Gap of a valence-bond solid of spins 3/2, 1 and 2

An infinite chain repeats the sites A, B, C, D, E, of spins 3/2, 1, 1, 3/2, 2. H = Σhᵢ has P(5/2) on AB, P(2) on BC, P(5/2) on CD, P(5/2) + (1/2)P(7/2) on DE and P(5/2) + (1/2)P(7/2) on EA, where P(J) projects two neighbours on total spin J. Bound the bulk gap Δ.

All bounds are rounded outwards (lower ones down, upper ones up). The percentage width comes from the printed bounds, as does the percentage after “at least”, which is rounded down.

The ground state Ω has n = 1, 1, 1, 2, 2 spin-½ singlets on AB, BC, CD, DE, EA, which caps J at 3/2, 1, 3/2, 3/2, 3/2, and is unique by the AKLT argument. With x = Sᵢ·Sᵢ₊₁:
AB, CD: J = 1/2, 3/2, 5/2 has x = −5/2, −1, 3/2, so h = (2x + 5)(x + 1)/20
BC: J = 0, 1, 2 has x = −2, −1, 1, so h = (x + 2)(x + 1)/6
DE, EA: J = 1/2, 3/2, 5/2, 7/2 has x = −9/2, −3, −1/2, 3, so h = −(2x + 9)(x + 3)(16x − 55)/1260

Upper bounds. The single mode ΣuᵢSᵢᶻΩ is orthogonal to Ω. Sᵢᶻ raises a bond's total spin J by at most 1, so the bond costs K|uᵢ − uᵢ₊₁|², with K the product of the top J's probability, the mean squared matrix element and the first penalty. Correlations are ⟨SᵢᶻSⱼᶻ⟩ = (Sᵢ+1)(Sⱼ+1)/3 times −n/(n+2) for each bond between.
bond | J: probability | squared element | K | −n/(n+2)
AB | 1/2: 4/9, 3/2: 5/9 | 3/2 → 5/2: 3/10 | 1/6 | −1/3
BC | 0: 1/3, 1: 2/3 | 1 → 2: 5/18 | 5/27 | −1/3
CD | 1/2: 4/9, 3/2: 5/9 | 3/2 → 5/2: 3/10 | 1/6 | −1/3
DE | 1/2: 1/2, 3/2: 1/2 | 3/2 → 5/2: 7/10 | 7/20 | −1/2
EA | 1/2: 1/2, 3/2: 1/2 | 3/2 → 5/2: 7/10 | 7/20 | −1/2
For uᵢ = (−1)ⁱ a cell has energy 658/135 and squared norm 2029/107, so Δ ≤ 0.258. Optimizing a plane wave that alters Ω's matrix-product tensors on 1, 2, 3, 4 sites (17, 57, 180, 614 parameters, 2 s) gives Δ ≤ 0.256, 0.2262, 0.2240, 0.2238 at a phase per cell of π. On 3 sites, waves with Sᶻ = 0, 1, 2 give 0.2240, 0.2240, 0.489.

On three sites the penalized spins of the two bonds overlap by 6j symbols. The lowest sectors of h₁ + h₂ with several states in which both bonds can be penalized:
sites | total spin | bond spins | overlaps | least nonzero level
ABC | 3/2 | 5/2 × 2 | [[√5/10]] | 20E² − 40E + 19 = 0, E = (10 − √5)/10
ABC | 5/2 | 5/2 × 2 | [[√30/10]] | 10E² − 20E + 7 = 0, E = (10 − √30)/10
CDE | 3/2 | 5/2 × 5/2 | [[3/10]] | 7/10
CDE | 5/2 | 5/2 × 5/2,7/2 | [[6√14/35,1/√35]] | 350E³ − 875E² + 551E − 98 = 0, E = 0.3181
CDE | 7/2 | 5/2 × 5/2,7/2 | [[3√105/35,2√70/35]] | 70E² − 175E + 78 = 0, E = 0.5805
DEA | 1 | 5/2 × 5/2 | [[3/10]] | 7/10
DEA | 2 | 5/2,7/2 × 5/2,7/2 | [[47/70,4√3/35], [4√3/35,1/35]] | (350E² − 285E + 49)(350E² − 765E + 294) = 0, E = (57 − √505)/140
DEA | 3 | 5/2,7/2 × 5/2,7/2 | [[23/35,6√10/35], [6√10/35,1/7]] | (35E − 27)(35E² − 78E + 28) = 0, E = (39 − √541)/35
BCD has the same least levels as ABC.
EAB has the same least levels as CDE.
Over all sectors, listed or not, the nonzero levels are at least 0.4522 on ABC and BCD; 0.3181 on CDE and EAB; 0.2466 on DEA. As H² ≥ Σ(hᵢ + hᵢ₊₁)² − Σhᵢ², and h² is at most its largest weight times h, H² ≥ γH holds with γ, set by DE, equal to 0.3181 + 0.2466 − 1, which is not positive.

Lower bounds. Let εₘ be the least nonzero level of m consecutive terms with open ends. Terms more than 1 apart commute, so their products are ≥ 0, and ‖h‖ ≤ 1. Squaring the block and adding its translates, as Knabe did, then gives Δ ≥ (mεₘ − 1)/(m − 1). Gosset and Mozgunov's weights j(m + 1 − j) on the terms give (28/27)(ε₆ − 3/28) at m = 6. More flexibly, a semidefinite program makes Σᵢⱼhᵢhⱼ/(m − |i − j|) − γΣhᵢ/m + Y⊗1 − 1⊗Y ≥ 0 on the block, where Y acts on the excited states of m − 1 terms, within each total spin. Over all translates Y cancels and only distant products are missing, so H² ≥ γH and Δ ≥ γ.
m | largest matrix | εₘ ≥ | its total spin and sites | Knabe | Gosset–Mozgunov | unknowns in Y | γ | seconds
2 | 4 | 0.2466 | 2, DEA | none | none | 7 | fails (≈ −0.27) | 0.06
3 | 10 | 0.2476 | 1, CDEA | none | none | 67 | 0.161 | 0.3
4 | 27 | 0.2347 | 2, CDEAB | none | 0.0413 | 602 | 0.2175 | 0.6
5 | 101 | 0.2403 | 1, BCDEAB | 0.0503 | 0.106 | 5836 | 0.2226 | 42
6 | 357 | 0.2380 | 5/2, ABCDEAB | 0.0856 | 0.135 | – | not run | 1

What mattered at m = 4. Each version of that inequality is limited by a worst block state (uncertified), whose products at distance 0, 1, … add up to about the best γ, in units of its energy. With Y = 0 it has 14, 36, 36, 14% of its energy on successive terms, whereas Y forces equal shares, on average over where the block starts.
version | % of its energy in the leading parts of h | products by distance | γ
Y = 0 | DE(5/2): 34, EA(5/2): 34, AB(5/2): 14, CD(5/2): 14, the rest: 4 | 0.9829, −1.0656, 0.1183, 0.0028 | 0.0383
no products beyond distance 1 | DE(5/2): 28.3, EA(5/2): 28.3, AB(5/2): 16.1, CD(5/2): 16.1, the rest: 11.2 | 0.985, −0.986 | none
full | DE(5/2): 30, EA(5/2): 30, AB(5/2): 15, CD(5/2): 15, the rest: 10 | 0.993, −0.878, 0.098, 0.004 | 0.2175

So 0.2226 ≤ Δ ≤ 0.2238, a width of 0.54% of the upper bound. The bound from the best explicit u above is too high by at least 15%.